Quantum Max Cut on a graph with 9 vertices and 14 edges

On 9 qubits, hᵢⱼ = (1 − SWAPᵢⱼ)/2 projects on a singlet. Bound the top eigenvalue λ of Σ hᵢⱼ over the 14 edges 1–2, 1–6, 2–3, 3–4, 3–9, 4–5, 4–8, 5–6, 5–8, 5–9, 6–7, 7–8, 7–9, 8–9.

Bounds are rounded outwards (lower ones down, upper ones up). Percentages come from the printed bounds, and the share of λ that the matching achieves is rounded down.

Any state's score bounds λ from below. A maximum cut, {1,3,5,7,8} | {2,4,6,9}, misses 5–8, 7–8, and scores 12/2 as a product state. Singlets on the matching 2–3, 4–8, 5–9, 6–7 leave 1/4 on the other edges, and score 4 + 10/4 = 6.5.

From above, a star of d edges has Σh ≤ (d+1)/2, so the positive parts of 2⟨h⟩ − 1 form a fractional matching. Its dual, yᵢ + yⱼ ≥ 1 with y = 1/2 on every vertex, gives λ ≤ (14 + 4.5)/2 = 9.25.

Squares of Hermitian operators are nonnegative, and expand by h² = h and {hᵢⱼ, hᵢₖ} = (hᵢⱼ + hᵢₖ − hⱼₖ)/2. Images are under (1 2)(3 6)(4 7)(5 9).
  (4 − 3h₁₂ − 2h₁₆)² = 16 − 12h₁₂ − 9h₁₆ − 3h₂₆, weight 12, 2 images
  (5 − 3(h₃₄ + h₄₈) − 2h₄₅)² = 25 − 13.5(h₃₄ + h₄₈) − 10h₄₅ − 3(h₃₅ + h₅₈) − 4.5h₃₈, weight 8, 2 images
  (2 − (h₁₆ + h₅₆ + h₆₇))² = 4 − 2(h₁₆ + h₅₆ + h₆₇) − 0.5(h₁₅ + h₁₇ + h₅₇), weight 90, 2 images
  (2 − (h₄₈ + h₅₈ + h₇₈ + h₈₉))² = 4 − 1.5(h₄₈ + h₅₈ + h₇₈ + h₈₉) − 0.5(h₄₅ + h₄₇ + h₄₉ + h₅₇ + h₅₉ + h₇₉), weight 37
  (7 − 3h₃₉ − 4h₅₉ − 2(h₇₉ + h₈₉))² = 49 − 21h₃₉ − 26h₅₉ − 15(h₇₉ + h₈₉) − 6h₃₅ − 3(h₃₇ + h₃₈) − 4(h₅₇ + h₅₈) − 2h₇₈, weight 5, 2 images
  (3 − 2(h₄₅ + h₄₈ + h₅₈))² = 9 − 6(h₄₅ + h₄₈ + h₅₈), weight 19, 2 images
The weighted sum is ≥ 0, with constant 2×12×16 + 2×8×25 + 2×90×4 + 37×4 + 2×5×49 + 2×19×9 = 2484. Dropping non-edges, each coefficient of −h should reach 288:
  1–2: 2×12×12 = 288
  1–6, 2–3: 12×9 + 90×2 = 288
  3–4, 6–7: 8×13.5 + 90×2 = 288
  3–9, 5–6: 90×2 + 5×21 = 285, short by 3 each
  4–5, 7–9: 8×10 + 37×0.5 + 5×15 + 19×6 = 287.5, short by 0.5 each
  4–8, 7–8: 8×13.5 + 37×1.5 + 5×2 + 19×6 = 287.5, short by 0.5 each
  5–8, 8–9: 8×3 + 37×1.5 + 5×4 + 5×15 + 19×6 = 288.5
  5–9: 37×0.5 + 2×5×26 = 278.5, short by 9.5
Since h ≤ 1, λ ≤ (2484 + 17.5)/288 < 8.6858.

Diagonalization certifies 7.8645 ≤ λ ≤ 7.8646. Measured from the lower end, the stars are 18% off and these squares 10%. At level k of a hierarchy, a semidefinite program finds the best sum of squares of degree-k polynomials in Paulis or swaps:
  Pauli level 1 (20 moments): λ ≤ 11.5259, 47% off
  swap level 1 (218 moments): λ ≤ 8.1609, 3.8% off
  Pauli level 2 (218 moments): λ ≤ 8.0612, 2.5% off
  swap level 1 plus products of two edges (680 moments, 0.7 s): λ ≤ 7.8656, 0.014% off

Uncertified ⟨h⟩ at swap level 1 (in brackets, the top eigenstate), for one edge of each symmetry class: 0.80 (0.84) on 1–2, 0.61 (0.54) on 1–6, 0.67 (0.72) on 3–4, 0.64 (0.59) on 3–9, 0.49 (0.64) on 4–5, 0.58 (0.41) on 4–8, 0.34 (0.28) on 5–8, 0.69 (0.67) on 5–9. The relaxation puts 12.228 on the 36 pairs within {1…9}, where a total spin ≥ 1/2 allows (9 − 1)(9 + 3)/8 = 12. That constraint alone gives 8.0799, closing 27% of the gap.

Total spin 9/2 scores 0. For each lower total spin S, the top eigenvalue, and its bound from swap level 1 with ⟨hS²⟩ = S(S+1)⟨h⟩ imposed:
  S = 7/2, irrep [8,1], dimension 9 − 1 = 8: x/2 ≈ 3.029, where x⁴ − 14x³ + 68x² − 136x + 94 = 0; bound 3.031
  S = 5/2, irrep [7,2], dimension 36 − 9 = 27: 5.301; bound 5.451
  S = 3/2, irrep [6,3], dimension 84 − 36 = 48: 6.917; bound 7.116
  S = 1/2, irrep [5,4], dimension 126 − 84 = 42: 7.865; bound 8.077
Only S = 1/2 has a bound reaching λ.

By the printed squares alone, the matching achieves 6.5/8.6858 ≥ 74.8% of λ.